Ground-state phase diagram of the Ising model on the Kekulé-distorted honeycomb lattice

The infinite Kekulé-distorted honeycomb lattice has sites (0,−2), (2,−2), (−2,0), (2,0), (−2,2), (0,2), repeated with periods (7,0) and (0,7), with metric R² = x² + xy + y². Each site has a spin σ = ±1, and H = Σ J σᵢσⱼ, counting each pair once, with couplings labelled by symmetry class.

class | R² | example | pairs per site
1 | 4 | (2,0) to (0,2) | 1
2 | 9 | (2,0) to (5,0) | 1/2
3 | 12 | (−2,0) to (0,2) | 1
5 | 19 | (5,0) to (0,2) | 2

Bound the ground-state energy per site, E₀, for all real J₁, J₂, J₃ and J₅.

With spatial averages C = ⟨σᵢσⱼ⟩, the energy per site is E = J₁C₁ + (1/2)J₂C₂ + J₃C₃ + 2J₅C₅. An inequality that holds in every state of a small cluster can be averaged over all the cluster's symmetry images. That makes it a linear constraint on these moments in any configuration, periodic or not. Below, a, b, c, … are the values on a cluster's sites, in order, and brackets give the classes of their pairs.

On the triangle a (2,0), b (−2,2), c (0,2) [ac, bc in class 1; ab in 3], ⟨(a+b−c)²⟩ = 3 − 4C₁ + 2C₃ ≥ 1, as the sum is odd, so L₁ = 1 − 2C₁ + C₃ ≥ 0.
On the triangle a (2,0), b (5,0), c (0,2) [ac in 1; ab in 2; bc in 5], (b+c−a)² ≥ 1 gives L₂ = 1 − C₁ − C₂ + C₅ ≥ 0.
On the sites of L₂, (a+b−c)² ≥ 1 gives L₃ = 1 − C₁ + C₂ − C₅ ≥ 0.
On (5,0), (0,2), (2,5) [all pairs in class 5], (a+b+c)² ≥ 1 gives L₄ = 1 + 3C₅ ≥ 0.
On (2,−2), (5,0), (0,2) [ac in 3; ab, bc in 5], (a−b+c)² ≥ 1 gives L₅ = 1 + C₃ − 2C₅ ≥ 0.
On (2,−2), (−2,0), (0,2) [all pairs in class 3], (a+b+c)² ≥ 1 gives L₆ = 1 + 3C₃ ≥ 0.
On the sites of L₂, (a−b+c)² ≥ 1 gives L₇ = 1 + C₁ − C₂ − C₅ ≥ 0.
On the sites of L₂, (a+b+c)² ≥ 1 gives L₈ = 1 + C₁ + C₂ + C₅ ≥ 0.
On the sites of L₁, (a+b+c)² ≥ 1 gives L₉ = 1 + 2C₁ + C₃ ≥ 0.

These, with the obvious 1 − C₃ ≥ 0, enclose a polytope with 14 vertices. As E is linear, its least value at a vertex bounds E₀ from below.

vertex | k with Lₖ = 0 | C₁ | C₂ | C₃ | C₅ | E
I | 1, 2, 3, 5, 7 | 1 | 1 | 1 | 1 | (2J₁ + J₂ + 2J₃ + 4J₅)/2
II | 1, 3, 4, 6, 8 | 1/3 | −1 | −1/3 | −1/3 | (2J₁ − 3J₂ − 2J₃ − 4J₅)/6
III | 2, 4, 6, 7, 9 | −1/3 | 1 | −1/3 | −1/3 | (3J₂ − 2J₁ − 2J₃ − 4J₅)/6
IV | 3, 5, 7, 8, 9 | −1 | −1 | 1 | 1 | (2J₃ + 4J₅ − 2J₁ − J₂)/2
V | 1, 2, 3, 4 | 1 | −1/3 | 1 | −1/3 | (6J₁ − J₂ + 6J₃ − 4J₅)/6
VI | 1, 2, 5, 6, 7 | 1/3 | 1 | −1/3 | 1/3 | (2J₁ + 3J₂ − 2J₃ + 4J₅)/6
VII | 1, 2, 4, 6 | 1/3 | 1/3 | −1/3 | −1/3 | (2J₁ + J₂ − 2J₃ − 4J₅)/6
VIII | 4, 6, 8, 9 | −1/3 | −1/3 | −1/3 | −1/3 | (−2J₁ − J₂ − 2J₃ − 4J₅)/6
IX | 3, 5, 6, 8, 9 | −1/3 | −1 | −1/3 | 1/3 | (4J₅ − 2J₁ − 3J₂ − 2J₃)/6
X | 4, 7, 8, 9 | −1 | 1/3 | 1 | −1/3 | (J₂ + 6J₃ − 6J₁ − 4J₅)/6
XI | 1, 3, 5, 6 | 1/3 | −1/3 | −1/3 | 1/3 | (2J₁ − J₂ − 2J₃ + 4J₅)/6
XII | 3, 4, 8 | 1/3 | −1 | 1 | −1/3 | (2J₁ − 3J₂ + 6J₃ − 4J₅)/6
XIII | 2, 4, 7 | −1/3 | 1 | 1 | −1/3 | (3J₂ + 6J₃ − 2J₁ − 4J₅)/6
XIV | 5, 6, 7, 9 | −1/3 | 1/3 | −1/3 | 1/3 | (J₂ + 4J₅ − 2J₁ − 2J₃)/6

Periodic structures realize these:
I: σ = +1 everywhere.
II: σ = −1 only where 2x − y ≡ 1, 4, 5 mod 7 (6-site cell).
III: σ = +1 only where x + y ≡ 0 mod 7 (6-site cell).
IV: σ = −1 only where x − y ≡ 4, 5 mod 7 (6-site cell).
V: σ = −1 only where y ≡ 0 mod 2 (12-site cell).
VI: σ = −1 only where y ≡ 0, 9, 12 mod 14 (12-site cell).
VII: σ = −1 only where 2x + y ≡ 2, 3, 4, 5 mod 14 (12-site cell).
VIII: σ = −1 only where y ≡ 0, 5, 9 mod 14 (12-site cell).
IX: σ = −1 only where 2x − y ≡ 1, 2, 10, 11, 12, 13 mod 14 (12-site cell).
X: σ = −1 only where 2x + y ≡ 2, 5, 10, 11 mod 14 (12-site cell).
XI: σ = −1 only where 4x − y ≡ 1, 2, 10, 12, 18, 20 mod 21 (18-site cell).
XII: σ = −1 only where x − y ≡ 2, 4, 12, 17, 18, 19 mod 21 (18-site cell).
XIII: σ = −1 only where x − y ≡ 0 mod 3 (18-site cell).
XIV: σ = −1 only where 4x − y ≡ 1, 2, 3, 5, 6, 13, 17, 18, 19 mod 21 (18-site cell).

As all 14 are realized, the bound is always exact. A realized vertex is a ground state wherever no adjacent vertex (in brackets) is lower, for example:
XII: J₃ ≤ 0 (II), 2J₅ ≥ J₁ (IV), 2J₁ + J₂ ≥ 0 (V), J₂ ≥ 2J₁ (X).
XIII: J₁ + 2J₅ ≥ 0 (I), J₃ ≤ 0 (III), 2J₁ ≥ J₂ (V), 2J₁ + J₂ ≤ 0 (X).
XIV: J₂ ≥ 4J₅ (III), 2J₃ + 2J₅ ≥ J₁ + J₂ (IV), 2J₁ + J₂ ≥ 0 (VI), J₂ ≤ 0 (IX).

The last table starts from the box in which each moment has its own range, and admits the Lₖ by cluster size. It counts the region's vertices and those that a structure realizes. The searches whose results were kept took 0.3 s.

inequalities | vertices | realized | relative volume
none | 16 | 2 | 8.10
up to 3 sites | 14 | 14 | 1.00